Lower bounds from spin-reflection positivity for a C₁₂H₁₂ hydrocarbon with one hexagon in the Hubbard model

The molecule is C₁₂H₁₂, with the SMILES C=CC1=CC(=C)C(=C)C=C1C=C. Its 12 carbons, numbered in that order, have one π orbital each, and the 12 bonds are 1–2–3–4–5–6, 7–8, 9–10–11–12, 3–10, 5–7 and 7–9. The Hamiltonian is H = −t Σ hᵢⱼ + U Σ nᵢ↑nᵢ↓, where hᵢⱼ = Σσ (c†ᵢσ cⱼσ + h.c.) hops along a bond. Here t = 1 and U = 2, so energies are in units of t.

E(M) is the lowest energy of this finite lattice model with 12 π electrons and Sᶻ = M, that is, with total spin at least M. We certify these energies and the spin gap.

Bounds are rounded outwards (lower ones down, upper ones up), unless marked ≈. Differences and percentages come from the printed numbers, and errors marked < are rounded up.

Atoms 1, 3, 5, 8, 9 and 11 form one sublattice, against six in the other, and we start from half the difference, M = 0. Exchange particles and holes for the down spins, with a sign on one sublattice. A state becomes a 924×924 matrix W, indexed by the occupations a of six up electrons and b of six down holes. H acts as L(W) = TW + WT + D∘W, where T is the spinless hopping, ∘ multiplies entries, and D(a, b) = 12 − 2a·b. The cross term is minus a Gram matrix.

Replacing a Hermitian W by |W| can't raise that term and changes no other, so some lowest state has W₀ ⪰ 0 (Lieb). If W ≻ 0 and L(W) ⪰ eW, then E(0) tr(W₀W) = tr(W₀L(W)) ≥ e tr(W₀W). This matrix form of Barta's bound needs only 924×924 factorizations for 853,776 amplitudes. The Hückel levels are ±2.335, ±1.715, ±1.450, ±1, ±0.661 and ±0.261. W = 1 has L(W) = 2T, so the lowest six give e ≈ 2×(−7.422) = −14.844. The best determinant found gives −9.05195 and a converged Lanczos vector −9.90410. Errors below are measured from the latter, as shares of the correlation energy between the two, 0.85215.

The matrix exp(−βT) is a projected spin-density-wave state, and multiplying its entries by exp(−gD), a Gutzwiller factor, keeps it positive. With tr W² = 1 and δ = 10⁻⁷ added to the diagonal, the largest e and the Rayleigh quotient bracket E(0) (a dash is below −100):

β | g = 0 | g = 0.05 | g = 0.1 | g = 0.2 | g = 0.3
0.3 | [−11.9, −6.0] | [−12.1, −5.6] | [−12.3, −5.2] | [−12.6, −4.5] | [−12.9, −3.8]
0.5 | [−10.87, −7.9] | [−11.1, −7.6] | [−11.3, −7.3] | [−11.7, −6.5] | [−12.1, −5.7]
0.7 | [−24, −8.7] | [−10.77, −8.6] | [−10.70, −8.4] | [−11.2, −7.9] | [−11.6, −7.1]
1.5 | [–, −9.22] | [−44, −9.49] | [−19.9, −9.64] | [−10.42, −9.62] | [−10.67, −9.22]
3 | [–, −9.00] | [−63, −9.37] | [−32, −9.63] | [−23, −9.813] | [−18.9, −9.58]
10 | [–, −8.8] | [–, −9.23] | [–, −9.51] | [–, −9.73] | [–, −9.54]

The best lower bound here, at β = 1.5 and g = 0.2, errs by 61%, and the best upper bound, at β = 3 and g = 0.2, by 11%. The latter state's own lower bound is worse than that of W = 1. Lanczos vectors grown from W = 1 needn't be positive, so δ is tuned for their lower bounds.

steps | least eigenvalue of W | δ | E(0) ≥ | error | E(0) ≤ | error
4 | −0.04 | 0.1 | −12.22 | 272% | −7.759 | 252%
8 | −0.01 | 0.1 | −10.63 | 85% | −9.593 | 37%
12 | −0.009 | 0.1 | −12.05 | 252% | −9.876 | 3.3%
16 | −9×10⁻⁴ | 0.01 | −11.79 | 221% | −9.9029 | 0.14%
24 | −3×10⁻⁵ | 3×10⁻⁴ | −9.999 | 11% | −9.90409 | 0.0012%
32 | 3×10⁻⁷ | 10⁻⁵ | −9.9107 | 0.77% | −9.90410 | <0.002%

After 77 Lanczos steps, W's eigenvalues begin 0.851, 0.320, 0.197, 0.194 and 0.141. With δ = 10⁻⁹ it proves −9.90411 ≤ E(0) ≤ −9.90410, in 9.9 s. Other sectors go the same way.

M | size of W | free electrons | E(M) ≥ | E(M) ≤ | E(M) − E(M − 1)
0 | 924 | −14.844 | −9.9042 | −9.9041 | –
1 | 792 | −14.322 | −9.5921 | −9.5920 | [0.3120, 0.3122]
2 | 495 | −13.000 | −8.6989 | −8.6988 | [0.8931, 0.8933]
3 | 220 | −11.000 | −7.4000 | −7.3999 | [1.2988, 1.2990]
4 | 66 | −8.100 | −5.4883 | −5.4882 | [1.9116, 1.9118]
5 | 12 | −4.670 | −3.1093 | −3.1092 | [2.3789, 2.3791]
6 | 1 | 0.000 | 0.0000 | 0.0000 | [3.1092, 3.1093]

So the ground state is a singlet, and the lowest state of higher spin is 0.3120 to 0.3122 above it, against 0.522 for free electrons.